Extended Bose–Hubbard model on the honeycomb lattice at fixed chemical potential: moment bootstrap

Each site of the infinite honeycomb lattice holds any number of bosons, n = b†b. A site has 3 neighbours.
H = −Σ_⟨ij⟩ (b_i†b_j + h.c.) + 5 Σ_⟨ij⟩ n_i n_j + 10 Σ n_i(n_i − 1) − 8 Σ n_i.
Bound e, the lowest energy per site over all particle numbers.

Bounds and proved ranges are rounded outwards (lower ends down, upper ends up). Gaps come from the rounded bounds.

For a first lower bound, dropping (b_i − b_j)†(b_i − b_j) ≥ 0 and n_i n_j ≥ 0 from every bond leaves 10n(n − 1) − 11n on each site. For n = 0, 1, 2, … this convex function starts 0, −11, −2, 27, so e ≥ −11.

Trial states give the upper bounds −3.999 from a mean-field product with ⟨n⟩ = 0.00 to 1.00 and |⟨b⟩| = 0.00; −4.075 from a product of clusters of 4 sites.

The bootstrap works with the moments of a large periodic lattice's ground state, which stays a ground state when averaged over the space group, complex conjugation and the global phase. Let 1 be a neighbour of site 0, and average over the choices. Then
e = −8⟨n⟩ + 10⟨b†²b²⟩ − 3⟨b₀†b₁⟩ + (15/2)⟨n₀n₁⟩.
Minimizing this under constraints that the ground state obeys gives a lower bound. For any operators O, the matrix ⟨O†O′⟩ is positive (positivity), and ⟨[H, O]⟩ = 0 (stationarity). As no O can lower the energy, the matrix G(O, O′) = ½⟨O†[H, O′] + O′†[H, O]⟩ is positive too (stability). For example,
G(b, b) = 8⟨n⟩ − 20⟨b†²b²⟩ + 3⟨b₀†b₁⟩ − 15⟨n₀n₁⟩
G(b†, b†) = −8 + 47⟨n⟩ + 20⟨b†²b²⟩ − 3⟨b₀†b₁⟩ + 15⟨n₀n₁⟩
G(n, n) = 3⟨b₀†b₁⟩
G(b², b²) = −4⟨b†²b²⟩ − 40⟨b†³b³⟩ + 6⟨b₀†²b₀b₁⟩ − 30⟨b₀†²b₁†b₀²b₁⟩
G(b†b², b†b²) = −12⟨b†²b²⟩ − 52⟨b†³b³⟩ − 20⟨b†⁴b⁴⟩ + 6⟨b₀†²b₀b₁⟩ − 15⟨b₀†²b₁†b₀²b₁⟩ + 3⟨b₀†³b₀²b₁⟩ − 15⟨b₀†³b₁†b₀³b₁⟩
G(b†², b†²) = 8 + 316⟨n⟩ + 244⟨b†²b²⟩ + 40⟨b†³b³⟩ − 12⟨b₀†b₁⟩ + 120⟨n₀n₁⟩ − 6⟨b₀†²b₀b₁⟩ + 30⟨b₀†²b₁†b₀²b₁⟩
G(b, b†b²) = −12⟨b†²b²⟩ − 20⟨b†³b³⟩ + 3⟨b₀†²b₀b₁⟩ − 15⟨b₀†²b₁†b₀²b₁⟩

The first rung is positivity for the operators 1, b₀², b₀³, and b, b† and n on site 0 and its 3 neighbours. Later rungs add stationarity and stability, which grow with the moments in use, and these groups of operators with their adjoints (not counting any that the first rung has):
hops (24 operators): b_i†b_j, n_j on bonds with an end within one step
far (30 operators): b within three steps
two-step (18 operators): b_i†b_k for two-step paths that contain site 0
cubics (104 operators): b_i, n_i b_i, n_i b_j, b_i†b_j² on the hops' bonds
pairs (37 operators): b_i², b_i b_j there
quartics (55 operators): b_i†²b_i², b_i†²b_i b_j, n_i n_j there
integers: ⟨O†(n₀ − m)(n₀ − m − 1)O′⟩ is positive, for m = 0…3 and O of degree 2 or less
Each dual certificate is checked in interval arithmetic. Its residual is controlled by a priori bounds ⟨b†ᵏbᵏ⟩ ≤ 1.6, 0.86, 0.22, 0.097, … for k = 1, 2, …, which follow from G(bᵏ, bᵏ) ≥ 0.

Each row keeps the earlier constraints. Where there was a choice, the first column shows the gap that each candidate would leave, and the best was taken. Gaps to −4.075 are relative to the size of the best trial state's hopping energy, which is 0.151.
gap if added | added | moments | largest matrix | e ≥ | gap | seconds (other candidates excluded)
– | first rung | 7 | 5 | −5.705 | 1079% | 0.03
– | stationarity and stability | 15 | 5 | −5.705 | 1079% | 0.02
hops 213%, far 1079%, two-step 703%, cubics 297%, pairs 1079%, quartics 1075%, integers 1079% | hops | 159 | 29 | −4.397 | 213% | 0.09
far 211%, two-step 193%, cubics 155%, pairs 170%, quartics 162%, integers 193% | cubics | 274 | 56 | −4.309 | 155% | 0.2
far 155%, two-step 142%, pairs 153%, quartics 102%, integers 136%* | quartics | 1635 | 84 | −4.229 | 102% | 10
far 101%, two-step 94%, pairs 101%, integers 92% | integers | 1666 | 84 | −4.214 | 92% | 16
far 91%, two-step 82%, pairs 91% | two-step | 1981 | 102 | −4.199 | 82% | 23
far 81%, pairs 82% | far | 2162 | 102 | −4.198 | 81% | 33
– | pairs | 2282 | 102 | −4.197 | 81% | 27
The last rung has 113 stationarity equations. Its gap is 184% without hops, 160% without stability, 113% without quartics, 97% without cubics, 93% without integers, 91% without two-step, 83% without stationarity, 82% without far and still 81% without pairs. An asterisk means that the solver stalled short of the optimum, and the entry is the best that was certified with those constraints or some of them.

Some optimal moments of the first and last rungs follow. They are uncertified, and quantities at an optimum use their unrounded values. Extremizing a moment on the last rung, with the energy held below the best trial state's, proves a range for it. A dash marks a first-rung moment that isn't in e, or a range that wasn't calculated.
moment | first rung | last rung | proved range
⟨n⟩ | 0.62 | 0.50 | 0.46 to 0.57
⟨b†²b²⟩ | 0.000 | 0.002 | −0.001 to 0.021
⟨b₀†b₁⟩ | 0.62 | 0.16 | 0.07 to 0.32
⟨n₀n₁⟩ | 0.144 | 0.035 | –
⟨b†³b³⟩ | – | 0.000001 | –
At the last optimum, G(b, b†b²)² ≤ G(b, b) G(b†b², b†b²) reads 0.00709² ≤ 3.91 × 0.0132. The density is strictly between 0 and 1, which excludes a Mott insulator of integer filling. In all, −4.197 ≤ e ≤ −4.075.

With stationarity, stability, hops, cubics and quartics added, at other chemical potentials:
coefficient of Σ n | e ≥ | trial state's e | ⟨n⟩
2 | −0.132 | −0.037 | 0.03 to 0.29
−3 | −1.76 | −1.57 | 0.32 to 0.53
−13 | −7.30 | −6.63 | 0.49 to 0.91
−18 | −11.29 | −10.86 | 0.71 to 1.02